# Second-order perturbation theory made rigorous with dressed annihilators: one O–H σ bond and two lone pairs of Sc(OH)₄⁻

Sc(OH)₄⁻, tetrahedral at the metal. Bond lengths in Å: O6–H7 0.96. We keep 6 electrons in 4 localized RHF/def2-SVP orbitals, and freeze the other 52. Filled in the mean field: 1 = σ(O6–H7), 2 = p(O6), 3 = py(O6). Empty: 4 = σ*(O6–H7).

H = Σ h_pq E_pq + ½ Σ (pq|rs) (E_pq E_rs − δ_qr E_ps), where E_pq = a†_p↑ a_q↑ + a†_p↓ a_q↓. It is defined by these rounded integrals, in units of 5 millihartree, with h_pq = h_qp and (pq|rs) = (qp|rs) = (rs|pq). Any others are zero.
h11 = −774, h22 = −683, h33 = −675, h44 = −517, h12 = −8, h14 = −134, h24 = −9
(11|11) = 165, (11|22) = 123, (11|33) = 122, (11|44) = 143, (22|22) = 143, (22|33) = 128, (22|44) = 110, (33|33) = 141, (33|44) = 109, (44|44) = 138
(12|12) = 11, (13|13) = 11, (14|14) = 36, (23|23) = 7, (24|24) = 5, (34|34) = 5
(11|12) = 1, (11|14) = 18, (11|24) = 3, (22|12) = 2, (22|14) = 32, (22|24) = 2, (33|12) = 1, (33|14) = 32, (33|24) = 1, (44|12) = 1, (44|14) = 7, (44|24) = 3
(12|14) = 1, (12|24) = 6, (13|23) = 1, (13|34) = 6, (14|24) = 1, (23|34) = 1

Proved bounds are rounded outwards, and the gaps between them come from the printed numbers. Means, estimates and other approximate numbers below are rounded one at a time, so a list of them can miss its exact total in the last digit, and one that shows as zero may just be small.

The aim is to bound the lowest energy E of 6 electrons from below. The plan, which follows Hastings, is to square operators that annihilate the ground state to first order in the repulsion. Write E12 for E_pq with p = 1 and q = 2, n1 = E11, T12 = E12 + E21, a1 = a_1↑ and |A|² = A†A.

## Normal order about the mean field

The mean-field determinant Φ = |2220⟩ has the energy −2381, which is worked out below. Let i and j run over its filled orbitals and a and b over its empty ones, and count holes and excited electrons by x1 = 2 − n1, x2 = 2 − n2, x3 = 2 − n3 and x4 = n4. Then
H = −2381 + F + V + V† + W,
where V = ½ Σ (ia|jb) E_ai E_bj excites two electrons:
V = 18 E41² + E41E42 + 2.5 E42² + 2.5 E43²
W is the rest of the repulsion, written with operators X_pq (p ≤ q) that give zero on Φ: the de-excitations E_ia, the T_ij and T_ab, and δn_p, which is n_p less its value in Φ. It is Σ (pq|rs) X_pq† X_rs, with a factor ½ on each term in which neither X is a de-excitation. That leaves a one-electron operator F. It is the Fock operator, measured from Φ,
141 x1 + 56 x2 + 52 x3 + 161 x4 − 4 T12 − T24
less the self-repulsion that W gives to a single hole or excited electron, which is ½ Σ_k (ik|kj) or ½ Σ_c (ac|cb), summed over the orbitals on its own side:
F = 47.5 x1 − 24.5 x2 − 27.5 x3 + 92 x4 − 2 T12 − T24

## A trial state

H is small enough to diagonalize numerically, so we use the ground state and its energy to choose a short trial state, allowing up to seven configurations and 26 determinants in all. For an upper bound, mix these configurations, where |2220⟩ means a†_1↑ a†_1↓ a†_2↑ a†_2↓ a†_3↑ a†_3↓ acting on the vacuum, and so on:
φ1 = |2220⟩
φ2 = |0222⟩
φ3 = |2202⟩
The determinant |2220⟩ has the energy −2·774 − 2·683 − 2·675 + 165 + 143 + 141 + 4·123 + 4·122 + 4·128 − 2·11 − 2·11 − 2·7 = −2381. By the Slater–Condon rules, the lower triangle of ⟨φi|H + 2381|φj⟩ is
φ1: 0
φ2: 36, 407
φ3: 5, 11, 279
Take ψ = 100 φ1 − 9 φ2 − φ3. Then ⟨ψ|H + 2381|ψ⟩ = −32356 and ⟨ψ|ψ⟩ = 10082, so E ≤ −2381 − 32356/10082 ≤ −2384.20.

For comparison, second-order perturbation theory lowers the energy by Σ (ia|jb)(2 (ia|jb) − (ib|ja))/(ε_a + ε_b − ε_i − ε_j). With the diagonal of the Fock matrix as ε, and one term for each set of orbitals, that is 1296/604 + 2/519 + 25/434 + 25/426 ≈ 2.27. It is an estimate, and not a bound in either direction.

## Dropping the rest of the repulsion

W gives zero on Φ, so dropping it costs nothing at first order. But it has to be nonnegative, and the factor ½, or the rounding of the integrals, can spoil that. Here T12² has the coefficient 5.5, |E24|² has 5 and each of their cross terms 6, whose square is more than the product. Add a little of some |X|², and pay for that out of F, using |E_ia|² ≤ x_i + x_a, δn_p² ≤ 2 x_p, and T_pq² ≤ 2 x_p + 2 x_q for two filled or two empty orbitals. Where W has some to spare, it can give to F instead, because an integer q has q² ≥ ±q. We tune these amounts numerically for the best bound, together with the weights of the squares in the next section.

Since the δn add up to zero, δn4 can be eliminated, and an exact Cholesky factorization of the coefficients then shows that
W + 2.5|E24|² + 1.7|E34|² − 2.6 δn1² − 3.5 δn2² ≥ 0.
The terms after W are at most −2.6 x1 − x2 + 1.7 x3 + 4.2 x4, which comes out of F.

## Dressing the annihilators

To first order the ground state is (1 − ½ Σ t_iajb E_ai E_bj) Φ, for some amplitudes t. To that order it is annihilated by a_a + θ_a and by a_i† + θ_i, where
θ_a = Σ t_iajb a_i E_bj (summed over i, j, b) and θ_i = −Σ t_iajb a_a† E_bj (summed over a, j, b).
Square each of these with a weight w_p, and add its partner w_p |θ_p†|², and the same for spin down. The squares contain w_p x_p, which comes out of F. Their cross terms add up to exactly V + V† if
t_iajb = (ia|jb)/(w_i + w_a + w_j + w_b).
What remains is the anticommutator w_p (θ†θ + θθ†), in which the partner has cancelled the terms with six fermion operators. To bound it, expand θ = Σ c_m m, where each m is a different product of three operators that create holes or excited electrons. Each m†m + mm† is at most 1. If m and m′ have no factor in common, m† anticommutes with m′. If they share one or two factors, their cross terms are at most ½ |c c′| or |c c′| times the number of holes and excited electrons in the spin orbitals that they don't share.

The constants add up to the second-order formula with w_a in place of ε_a and −w_i in place of ε_i, so the weights should be as large as F allows. Its coefficients of x, after paying for W, are (50.1, −23.5, −29.2, 87.8). There are as many holes as excited electrons, so a chemical potential can move any amount from one side to the other. Only the sums w_i + w_a matter, and the tightest limit is about w3 + w4 ≤ 58.6. It can be worth exceeding a limit, but then the leftover one-electron operator goes negative, and that is paid for below. To avoid that, some must also be kept back for the cross terms, and a term b T_pq between two filled or two empty orbitals needs the amounts kept back from them to have a product of about b² or more. We alternate between tuning and adjusting what is kept back for the cross terms, and stop after three adjustments. Tuning the weights numerically, together with the changes to W, gives
w1 = 114, w2 = 21, w3 = 36, w4 = 21
The second-order formula then gives 1296/270 + 2/177 + 25/84 + 25/114 ≈ 5.33.
With Σ for the sum over the two spins, and rounding up,
θ1 = −(36/270) a4†E41 − (1/177) a4†E42
114 Σ (θ1†θ1 + θ1θ1†) ≤ 4.07 + 0.09 x1 + 0.09 x2
θ2 = −(1/177) a4†E41 − (5/84) a4†E42
21 Σ (θ2†θ2 + θ2θ2†) ≤ 0.16 + 0.01 x1 + 0.01 x2
θ3 = −(5/114) a4†E43
36 Σ (θ3†θ3 + θ3θ3†) ≤ 0.14
θ4 = (36/270) a1E41 + (1/177) a1E42 + (1/177) a2E41 + (5/84) a2E42 + (5/114) a3E43
21 Σ (θ4†θ4 + θ4θ4†) ≤ 0.98 + 0.35 x1 + 0.28 x2 + 0.19 x3

Subtracting all this leaves the one-electron operator
−64.35 x1 − 44.88 x2 − 65.39 x3 + 66.8 x4 − 2 T12 − T24
It is zero in Φ. Filling the lowest eigenvectors of its matrix, with their eigenvalues bounded in exact arithmetic, shows that it is never below −0.1. Hence
E ≥ −2381 − 4.07 − 0.16 − 0.14 − 0.98 − 0.1 = −2386.45

The lower bound is at most 2.25 below the upper bound. Evaluating each nonnegative part in ψ shows where that slack lies.

| part | slack |
| --- | --- |
| the squares of the dressed operators | 0.94 |
| their partners | 0.04 |
| the bounds on the anticommutators | 0.03 |
| the dropped W, and the bounds on the terms added to it | 1.09 |
| the leftover one-electron operator | 0.14 |
| rounding of the total and of the rows above | 0.01 |

We also tried keeping part of |E14|² back from W and dressing it too, but that raised the bound by only about 0.07, so we stay with the simpler proof. For such a try we roughly estimate each de-excitation's gain, and take up to four, in the order of their orbitals, from those whose estimates are over 8% of the largest.

## Result

So −2386.45 ≤ E ≤ −2384.20 is proved for this Hamiltonian. The window is 2.25 wide (about 11 millihartree), against the 3.2 by which the upper bound lies below the mean-field determinant. Diagonalizing in floating point gives E ≈ −2384.30, which isn't part of the proof.

# The same method for two C–C σ bonds of malonaldehyde enol with its O1–C2–C3–C4 dihedral at 30°

Malonaldehyde enol (C₃H₄O₂, SMILES O=C/C=C\O, with its heavy atoms numbered from the left), turned about its C2–C3 bond so that the dihedral O1–C2–C3–C4 is 30° (from 180°). Bond lengths in Å: C2–C3 1.45; C3–C4 1.34. We keep 4 electrons in 4 localized RHF/6-31G orbitals, and freeze the other 34. Filled in the mean field: 1 = σ(C3–C4), 2 = σ(C2–C3). Empty: 3 = σ*(C2–C3), 4 = σ*(C3–C4).

H = Σ h_pq E_pq + ½ Σ (pq|rs) (E_pq E_rs − δ_qr E_ps), where E_pq = a†_p↑ a_q↑ + a†_p↓ a_q↓. It is defined by these rounded integrals, in millihartree, with h_pq = h_qp and (pq|rs) = (qp|rs) = (rs|pq). Any others are zero.
h11 = −2488, h22 = −2371, h33 = −1284, h44 = −1204, h12 = −145, h13 = 37, h14 = −154, h23 = 171, h24 = −37, h34 = 57
(11|11) = 757, (11|22) = 407, (11|33) = 423, (11|44) = 682, (22|22) = 724, (22|33) = 657, (22|44) = 426, (33|33) = 647, (33|44) = 443, (44|44) = 670
(12|12) = 13, (13|13) = 19, (14|14) = 146, (23|23) = 152, (24|24) = 19, (34|34) = 24
(11|12) = 6, (11|13) = 13, (11|14) = −8, (11|23) = −96, (11|24) = 29, (11|34) = −4, (22|12) = 13, (22|13) = −30, (22|14) = 87, (22|23) = 8, (22|24) = −10, (22|34) = −3, (33|12) = 9, (33|13) = −21, (33|14) = 94, (33|23) = 2, (33|24) = −10, (33|34) = 4, (44|12) = 3, (44|13) = 12, (44|14) = 3, (44|23) = −104, (44|24) = 19, (44|34) = 4
(12|13) = −13, (12|14) = 11, (12|23) = −10, (12|24) = 12, (12|34) = −13, (13|14) = −6, (13|23) = −6, (13|24) = −11, (13|34) = 17, (14|23) = −37, (14|24) = −8, (14|34) = 11, (23|24) = −4, (23|34) = −10, (24|34) = −18

The aim is to bound the lowest energy E of 4 electrons from below.

## Normal order about the mean field

The mean-field determinant Φ = |2200⟩ has the energy −6635, which is worked out below. Let i and j run over its filled orbitals and a and b over its empty ones, and count holes and excited electrons by x1 = 2 − n1, x2 = 2 − n2, x3 = n3 and x4 = n4. Then
H = −6635 + F + V + V† + W,
where V = ½ Σ (ia|jb) E_ai E_bj excites two electrons:
V = 9.5 E31² − 6 E31E41 − 6 E31E32 − 11 E31E42 + 73 E41² − 37 E41E32 − 8 E41E42 + 76 E32² − 4 E32E42 + 9.5 E42²
W is the rest of the repulsion, written with operators X_pq (p ≤ q) that give zero on Φ: the de-excitations E_ia, the T_ij and T_ab, and δn_p, which is n_p less its value in Φ. That leaves a one-electron operator F. It is the Fock operator, measured from Φ,
930 x1 + 846 x2 + 705 x3 + 847 x4 − 126 T12 + 53 T34
less the self-repulsion that W gives to a single hole or excited electron, which is ½ Σ_k (ik|kj) or ½ Σ_c (ac|cb), summed over the orbitals on its own side:
F = 545 x1 + 477.5 x2 + 369.5 x3 + 500 x4 − 116.5 T12 + 49 T34

## A trial state

H is small enough to diagonalize numerically, so we use the ground state and its energy to choose a short trial state, allowing up to seven configurations and 26 determinants in all. For an upper bound, mix these configurations, where |↑↓20⟩ means a†_1↑ a†_2↓ a†_3↑ a†_3↓ acting on the vacuum, and so on:
φ1 = |2200⟩
φ2 = |2020⟩
φ3 = |0202⟩
φ4 = |↑↑↓↓⟩ − 2|↑↓↑↓⟩ + |↑↓↓↑⟩ + |↓↑↑↓⟩ − 2|↓↑↓↑⟩ + |↓↓↑↑⟩
φ5 = |↑↓20⟩ − |↓↑20⟩
φ6 = |↑↓02⟩ − |↓↑02⟩
The determinant |2200⟩ has the energy −2·2488 − 2·2371 + 757 + 724 + 4·407 − 2·13 = −6635. By the Slater–Condon rules, the lower triangle of ⟨φi|H + 6635|φj⟩ is
φ1: 0
φ2: 152, 2149
φ3: 146, 0, 2545
φ4: −222, −144, −144, 29466
φ5: 12, −230, 0, −348, 4528
φ6: 16, 0, −236, −360, 48, 5018
Take ψ = 200 φ1 − 14 φ2 − 11 φ3 + φ4 − φ5 − φ6. Then ⟨ψ|H + 6635|ψ⟩ = −828359 and ⟨ψ|ψ⟩ = 40333, so E ≤ −6635 − 828359/40333 ≤ −6655.5.

For comparison, second-order perturbation theory lowers the energy by Σ (ia|jb)(2 (ia|jb) − (ib|ja))/(ε_a + ε_b − ε_i − ε_j). With the diagonal of the Fock matrix as ε, and one term for each set of orbitals, that is 361/3270 + 72/3412 + 72/3186 + 4332/3328 + 21316/3554 + 128/3470 + 23104/3102 + 32/3244 + 361/3386 ≈ 15.1.

## Dropping the rest of the repulsion

W gives zero on Φ, so dropping it costs nothing at first order. But it has to be nonnegative, and the factor ½, or the rounding of the integrals, can spoil that. Here |E24|² has the coefficient 19, T34² has 12 and each of their cross terms −18, whose square is more than the product. Add a little of some |X|², and pay for that out of F, using |E_ia|² ≤ x_i + x_a, δn_p² ≤ 2 x_p, and T_pq² ≤ 2 x_p + 2 x_q for two filled or two empty orbitals. Where W has some to spare, it can give to F instead, because an integer q has q² ≥ ±q.

Since the δn add up to zero, δn4 can be eliminated, and an exact Cholesky factorization of the coefficients then shows that
W + δn3² + 5 δn4² + 5 T12² + 13|E13|² + 15|E24|² + 6 T34² − 31 δn1² − 20 δn2² ≥ 0.
The terms after W are at most −8 x1 + 5 x2 + 27 x3 + 37 x4, which comes out of F.

## Dressing the annihilators

The constants add up to the second-order formula with w_a in place of ε_a and −w_i in place of ε_i, so the weights should be as large as F allows. Its coefficients of x, after paying for W, are (553, 472.5, 342.5, 463). Only the sums w_i + w_a matter, and the tightest limit is about w2 + w3 ≤ 815. It can be worth exceeding a limit, but then the leftover one-electron operator goes negative, and that is paid for below. Tuning the weights numerically, together with the changes to W, gives
w1 = 365, w2 = 332, w3 = 332, w4 = 432
The second-order formula then gives 361/1394 + 72/1494 + 72/1361 + 4332/1461 + 21316/1594 + 128/1561 + 23104/1328 + 32/1428 + 361/1528 ≈ 34.4.
With Σ for the sum over the two spins, and rounding up,
θ1 = −(19/1394) a3†E31 + (6/1494) a3†E41 + (6/1361) a3†E32 + (11/1461) a3†E42 + (6/1494) a4†E31 − (146/1594) a4†E41 + (37/1461) a4†E32 + (8/1561) a4†E42
365 Σ (θ1†θ1 + θ1θ1†) ≤ 7.1 + 1.3 x1 + 1.6 x2 + 2.2 x3 + 2.1 x4
θ2 = (6/1361) a3†E31 + (37/1461) a3†E41 − (152/1328) a3†E32 + (4/1428) a3†E42 + (11/1461) a4†E31 + (8/1561) a4†E41 + (4/1428) a4†E32 − (19/1528) a4†E42
332 Σ (θ2†θ2 + θ2θ2†) ≤ 9.6 + 1.6 x1 + 1.4 x2 + 2.1 x3 + 2.2 x4
θ3 = (19/1394) a1E31 − (6/1494) a1E41 − (6/1361) a1E32 − (11/1461) a1E42 − (6/1361) a2E31 − (37/1461) a2E41 + (152/1328) a2E32 − (4/1428) a2E42
332 Σ (θ3†θ3 + θ3θ3†) ≤ 9.6 + 2.4 x1 + 2.3 x2 + 1.3 x3 + 1.6 x4
θ4 = −(6/1494) a1E31 + (146/1594) a1E41 − (37/1461) a1E32 − (8/1561) a1E42 − (11/1461) a2E31 − (8/1561) a2E41 − (4/1428) a2E32 + (19/1528) a2E42
432 Σ (θ4†θ4 + θ4θ4†) ≤ 8.4 + 2.5 x1 + 2.6 x2 + 1.8 x3 + 1.5 x4

Subtracting all this leaves the one-electron operator
180.2 x1 + 132.6 x2 + 3.1 x3 + 23.6 x4 − 116.5 T12 + 49 T34
It is zero in Φ. Filling the lowest eigenvectors of its matrix, with their eigenvalues bounded in exact arithmetic, shows that it is never below 0. Hence
E ≥ −6635 − 7.1 − 9.6 − 9.6 − 8.4 = −6669.7

The lower bound is at most 14.2 below the upper bound.

| part | slack |
| --- | --- |
| the squares of the dressed operators | 6.6 |
| their partners | 0.1 |
| the bounds on the anticommutators | 0.5 |
| the dropped W, and the bounds on the terms added to it | 4.5 |
| the leftover one-electron operator | 2.4 |
| rounding of the total and of the rows above | 0.1 |

We also tried keeping parts of |E14|² and |E23|² back from W and dressing them too, but that raised the bound by only about 0.4, so we stay with the simpler proof.

## Result

So −6669.7 ≤ E ≤ −6655.5 is proved for this Hamiltonian. The window is 14.2 millihartree wide, against the 20.5 by which the upper bound lies below the mean-field determinant. Diagonalizing in floating point gives E ≈ −6656.0, which isn't part of the proof.

# The same method for three empty orbitals and one lone pair of Mg₃ as a straight chain with spacing 3.95 Å

Mg₃, as a straight chain with spacing 3.95 Å. It lies along z. We keep 2 electrons in 4 localized RHF/def2-SVP orbitals, and freeze the other 34. Filled in the mean field: 1 = s(Mg3). Empty: 2 = px(Mg3), 3 = py(Mg3), 4 = pz(Mg3).

H = Σ h_pq E_pq + ½ Σ (pq|rs) (E_pq E_rs − δ_qr E_ps), where E_pq = a†_p↑ a_q↑ + a†_p↓ a_q↓. It is defined by these rounded integrals, in millihartree, with h_pq = h_qp and (pq|rs) = (qp|rs) = (rs|pq). Any others are zero.
h11 = −527, h22 = −379, h33 = −379, h44 = −358, h14 = 6
(11|11) = 275, (11|22) = 254, (11|33) = 254, (11|44) = 258, (22|22) = 258, (22|33) = 229, (22|44) = 232, (33|33) = 258, (33|44) = 232, (44|44) = 263
(12|12) = 55, (13|13) = 55, (14|14) = 56, (23|23) = 15, (24|24) = 15, (34|34) = 15
(11|14) = −6, (22|14) = −5, (33|14) = −5, (44|14) = −1
(12|24) = −2, (13|34) = −2

The aim is to bound the lowest energy E of 2 electrons from below.

## Normal order about the mean field

The mean-field determinant Φ = |2000⟩ has the energy −779, which is worked out below. Let i and j run over its filled orbitals and a and b over its empty ones, and count holes and excited electrons by x1 = 2 − n1, x2 = n2, x3 = n3 and x4 = n4. Then
H = −779 + F + V + V† + W,
where V = ½ Σ (ia|jb) E_ai E_bj excites two electrons:
V = 27.5 E21² + 27.5 E31² + 28 E41²
W is the rest of the repulsion, written with operators X_pq (p ≤ q) that give zero on Φ: the de-excitations E_ia, the T_ij and T_ab, and δn_p, which is n_p less its value in Φ. That leaves a one-electron operator F. It is the Fock operator, measured from Φ,
252 x1 + 74 x2 + 74 x3 + 102 x4
less the self-repulsion that W gives to a single hole or excited electron, which is ½ Σ_k (ik|kj) or ½ Σ_c (ac|cb), summed over the orbitals on its own side:
F = 114.5 x1 − 70 x2 − 70 x3 − 44.5 x4

## A trial state

H is small enough to diagonalize numerically, so we use the ground state and its energy to choose a short trial state, allowing up to seven configurations and 26 determinants in all. For an upper bound, mix these configurations, where |2000⟩ means a†_1↑ a†_1↓ acting on the vacuum, and so on:
φ1 = |2000⟩
φ2 = |0200⟩ + |0020⟩
φ3 = |0002⟩
The determinant |2000⟩ has the energy −2·527 + 275 = −779. By the Slater–Condon rules, the lower triangle of ⟨φi|H + 779|φj⟩ is
φ1: 0
φ2: 110, 588
φ3: 56, 30, 326
Take ψ = 50 φ1 − 8 φ2 − 7 φ3. Then ⟨ψ|H + 779|ψ⟩ = −70234 and ⟨ψ|ψ⟩ = 2677, so E ≤ −779 − 70234/2677 ≤ −805.2.

For comparison, second-order perturbation theory lowers the energy by Σ (ia|jb)(2 (ia|jb) − (ib|ja))/(ε_a + ε_b − ε_i − ε_j). With the diagonal of the Fock matrix as ε, and one term for each set of orbitals, that is 3025/652 + 3025/652 + 3136/708 ≈ 13.7.

## Dropping the rest of the repulsion

W gives zero on Φ, so dropping it costs nothing at first order. But it has to be nonnegative, and the factor ½, or the rounding of the integrals, can spoil that. Here W is nonnegative already, but we can still trade terms between it and F. We may add a little of some |X|², and pay for that out of F, using |E_ia|² ≤ x_i + x_a, δn_p² ≤ 2 x_p, and T_pq² ≤ 2 x_p + 2 x_q for two filled or two empty orbitals. Where W has some to spare, it can give to F instead, because an integer q has q² ≥ ±q.

Since the δn add up to zero, δn4 can be eliminated, and an exact Cholesky factorization of the coefficients then shows that
W + 3 δn1² − 14 δn2² − 14 δn3² − 11 δn4² ≥ 0.
The terms after W are at most 6 x1 − 14 x2 − 14 x3 − 11 x4, which comes out of F.

## Dressing the annihilators

The constants add up to the second-order formula with w_a in place of ε_a and −w_i in place of ε_i, so the weights should be as large as F allows. Its coefficients of x, after paying for W, are (108.5, −56, −56, −33.5). Only the sums w_i + w_a matter, and the tightest limit is about w1 + w2 ≤ 52.5. It can be worth exceeding a limit, but then the leftover one-electron operator goes negative, and that is paid for below. Tuning the weights numerically, together with the changes to W, gives
w1 = 21, w2 = 21, w3 = 21, w4 = 46
The second-order formula then gives 3025/84 + 3025/84 + 3136/134 ≈ 95.4.
With Σ for the sum over the two spins, and rounding up,
θ1 = −(55/84) a2†E21 − (55/84) a3†E31 − (56/134) a4†E41
21 Σ (θ1†θ1 + θ1θ1†) ≤ 43.4 + 14.8 x2 + 14.8 x3 + 11.5 x4
θ2 = (55/84) a1E21
21 Σ (θ2†θ2 + θ2θ2†) ≤ 18.1
θ3 = (55/84) a1E31
21 Σ (θ3†θ3 + θ3θ3†) ≤ 18.1
θ4 = (56/134) a1E41
46 Σ (θ4†θ4 + θ4θ4†) ≤ 16.1

Subtracting all this leaves the one-electron operator
87.5 x1 − 91.8 x2 − 91.8 x3 − 91 x4
It is zero in Φ. Filling the lowest eigenvectors of its matrix, with their eigenvalues bounded in exact arithmetic, shows that it is never below −8.6. Hence
E ≥ −779 − 43.4 − 18.1 − 18.1 − 16.1 − 8.6 = −883.3

The lower bound is at most 78.1 below the upper bound.

| part | slack |
| --- | --- |
| the squares of the dressed operators | 48.1 |
| their partners | 4.0 |
| the bounds on the anticommutators | 4.4 |
| the dropped W, and the bounds on the terms added to it | 13.5 |
| the leftover one-electron operator | 8.1 |

## Dressing the de-excitations too

The squares would vanish on the ground state, to first order, if their amplitudes were right. But moving the pair from 1 to 2 has t ≈ 0.65, against 0.16 in ψ, because its denominator is too small. The dropped W contains (ia|ia) |E_ia|², which repels the state in which both electrons have moved from i to a. So keep a part k |E_ia|² back from W, and dress it as well. Between the occupations (2, 0) and (0, 2) of i and a, |E_ia|² + t (E_ai² + E_ia²) + 2t² is at least the square 2 (t, 1)ᵀ(t, 1), and elsewhere it is nonnegative. That adds 2k to the denominator D = 2 w_i + 2 w_a of this one amplitude. If all of K = (ia|ia) could be kept, the gain would be K²/D − K²/(D + 2K).

| i → a | K | D | estimated gain |
| --- | --- | --- | --- |
| 1 → 2 | 55 | 84 | 20.4 |
| 1 → 3 | 55 | 84 | 20.4 |
| 1 → 4 | 56 | 134 | 10.7 |

But the more is kept, the more it costs to keep the rest of W nonnegative. In this step we consider only the de-excitations whose estimated gains are over 8% of the largest, and at most the first four of those. Try it for 1 → 2, 1 → 3 and 1 → 4. Tuning everything again gives k = 54 for 1 → 2, k = 54 for 1 → 3 and k = 49 for 1 → 4.

Since the δn add up to zero, δn4 can be eliminated, and an exact Cholesky factorization of the coefficients then shows that
W − 54|E12|² − 54|E13|² − 49|E14|² + 3 δn1² − 14 δn2² − 14 δn3² − 8 δn4² ≥ 0.
Apart from those kept back, the terms after W are at most 6 x1 − 14 x2 − 14 x3 − 8 x4, which comes out of F.

The weights from the same tuning are
w1 = 24, w2 = 24, w3 = 24, w4 = 44
for which the second-order formula gives 3025/204 + 3025/204 + 3136/234 ≈ 43.1.
With the new denominators in the θ,
24 Σ (θ1†θ1 + θ1θ1†) ≤ 9.8 + 3.3 x2 + 3.3 x3 + 3.1 x4
24 Σ (θ2†θ2 + θ2θ2†) ≤ 3.5
24 Σ (θ3†θ3 + θ3θ3†) ≤ 3.5
44 Σ (θ4†θ4 + θ4θ4†) ≤ 5.1
54 (|E12|² + (55/204)(E21² + E12²)) ≥ −7.9
54 (|E13|² + (55/204)(E31² + E13²)) ≥ −7.9
49 (|E14|² + (56/234)(E41² + E14²)) ≥ −5.7

Subtracting all this leaves the one-electron operator
84.5 x1 − 83.3 x2 − 83.3 x3 − 83.6 x4
It is zero in Φ. Filling the lowest eigenvectors of its matrix, with their eigenvalues bounded in exact arithmetic, shows that it is never below 0. Hence
E ≥ −779 − 9.8 − 3.5 − 3.5 − 5.1 − 7.9 − 7.9 − 5.7 = −822.4

The lower bound is at most 17.2 below the upper bound.

| part | slack |
| --- | --- |
| the squares of the dressed operators | 3.4 |
| their partners | 0.9 |
| the bounds on the anticommutators | 1.1 |
| the dressed E12 | 1.8 |
| the dressed E13 | 1.8 |
| the dressed E14 | 1.4 |
| the dropped W, and the bounds on the terms added to it | 6.7 |
| the leftover one-electron operator | 0.1 |

## Result

So −822.4 ≤ E ≤ −805.2 is proved for this Hamiltonian. The window is 17.2 millihartree wide, against the 26.2 by which the upper bound lies below the mean-field determinant. Diagonalizing in floating point gives E ≈ −805.3, which isn't part of the proof.